How low can the lattice energy of rigid-ion Y₂S₂Te be, over all crystal structures?

Ions are modelled as classical hard spheres with central point charges: Y³⁺ of radius 0.9 Å, S²⁻ of radius 1.85 Å and Te²⁻ of radius 2.2 Å. Two ions that don't overlap have the energy Z_i Z_j/r, with r in Å, so the unit is e²/(4πε₀ Å), about 14.4 eV. The radii only define a model, which needn't reproduce a real compound. Bound E₀, the infimum of the Ewald energy per formula unit over all periodic arrangements with the composition Y₂S₂Te, at any density and with any cell.

Bounds are rounded outwards (lower ones down, upper ones up), and the separate crystals' energies up. Gaps come from the printed bounds, as does the final percentage saved, which is rounded up.

Onsager spreads each charge over its ion's surface. By Newton's theorem no pair energy changes, and the total with the self-energies Z²/(2R) is a nonnegative field energy. So E₀ ≥ −(18/0.9 + 8/1.85 + 4/2.2)/2 ≈ −(20 + 4.3243 + 1.8182)/2 ≥ −13.08. Shells of like sign may overlap, since that only lowers their repulsion. So the cations' shells can grow by δ if the anions' shrink by δ. The best δ solves 18/(0.9 + δ)² = 8/(1.85 − δ)² + 4/(2.2 − δ)², and δ = 0.66 gives E₀ ≥ −(18/1.56 + 8/1.19 + 4/1.54)/2 ≈ −(11.5385 + 6.7227 + 2.5974)/2 ≥ −10.43.

The contact distances are Y–Y 1.8, Y–S 2.75, Y–Te 3.1, S–S 3.7, S–Te 4.05, Te–Te 4.4, and the radius ratios are 0.49 and 0.41. Each structure type (or its antitype) below has its free parameters tuned within a range and is shrunk until ions touch. Only the nearest shells are listed.
type | S around Y | Te around Y | touching, to 0.5% | volume (Å³) | E, at most
La₂O₂S (c/a = 1.95) | 3 at 2.75, 1 at 3.49 | 3 at 3.43, 3 at 5.68 | Y–S, S–S, S–Te | 156 | −8.403
The first is P-3m1 with a = 4.523 and c/a = 1.95, Y at (1/3, 2/3, 0.253), S at (1/3, 2/3, 0.649), Te at (0, 0, 0). Separate crystals, (2/3) Y₂S₃ (corundum type, −9.047 each) + (1/3) Y₂Te₃ (corundum type, −7.848 each), give −8.647, which is lower.
The La₂O₂S type lies 2.027 above the better smearing bound. No shells overlap in it, so all of that is field energy.

More generally, replace each pair energy by a smooth h_ij(r) that is no larger beyond contact. If the matrix of Fourier transforms ĥ_ij(k) is positive semidefinite, the sum of h over all pairs and self-pairs is a sum of squares over k, so E₀ ≥ −[2h_YY(0) + 2h_SS(0) + h_TeTe(0)]/2. A semidefinite program takes h_ij as a Gaussian-smoothed pair energy plus a polynomial in r² times a Gaussian, and interval arithmetic verifies it. Its dual is the relaxed optimum, a set of neighbour shells (uncertified, and counted only above 0.02 neighbours) that no crystal need have. Gaps are relative to the best lattice energy found.
method | S touching Y | Te touching Y | h_YY(0), h_SS(0), h_TeTe(0) | lower bound | gap | seconds (per Gaussian width)
ionic radii | – | – | 10.000, 2.162, 1.818 | −13.08 | 51% | –
shifted radii | – | – | 5.769, 3.361, 2.597 | −10.43 | 21% | –
degree 3 | 5.18 | 2.43 | 4.6212, 3.3493, 2.6032 | −9.273 | 7.2% | 1.4
degree 7 | 4.66 | 2.04 | 4.340, 3.377, 2.599 | −9.017 | 4.3% | 2.5
degree 15 | 4.57 | 1.99 | 4.371, 3.325, 2.567 | −8.980 | 3.9% | 4.3
degree 23 | 4.57 | 1.98 | 4.371, 3.324, 2.567 | −8.979 | 3.8% | 6.9
So −8.979 ≤ E₀ ≤ −8.647.

nearest shells | relaxed optimum | La₂O₂S type
Y around Y | 12.9 at 4.50, 0.62 at 5.58 | 6 at 4.52, 3 at 5.08
S around Y | 4.57 at 2.75, 8.29 at 4.89 | 3 at 2.75, 1 at 3.49
Te around Y | 1.98 at 3.10, 3.13 at 5.26 | 3 at 3.43, 3 at 5.68
S around S | 8.44 at 3.70, 9.12 at 5.60 | 3 at 3.70, 6 at 4.52
Te around S | 4.71 at 4.05, 2.04 at 5.97 | 3 at 4.05, 3 at 6.07
Te around Te | 0.21 at 4.40, 6.31 at 6.35 | 6 at 4.52, 6 at 7.83
Without the hard cores between like charges, the bound falls to −9.321, and the optimum has S–S pairs at 3.13 and S–Te pairs at 3.59.

So forming Y₂S₂Te from the separate crystals above can save at most 3.9% of their lattice energy.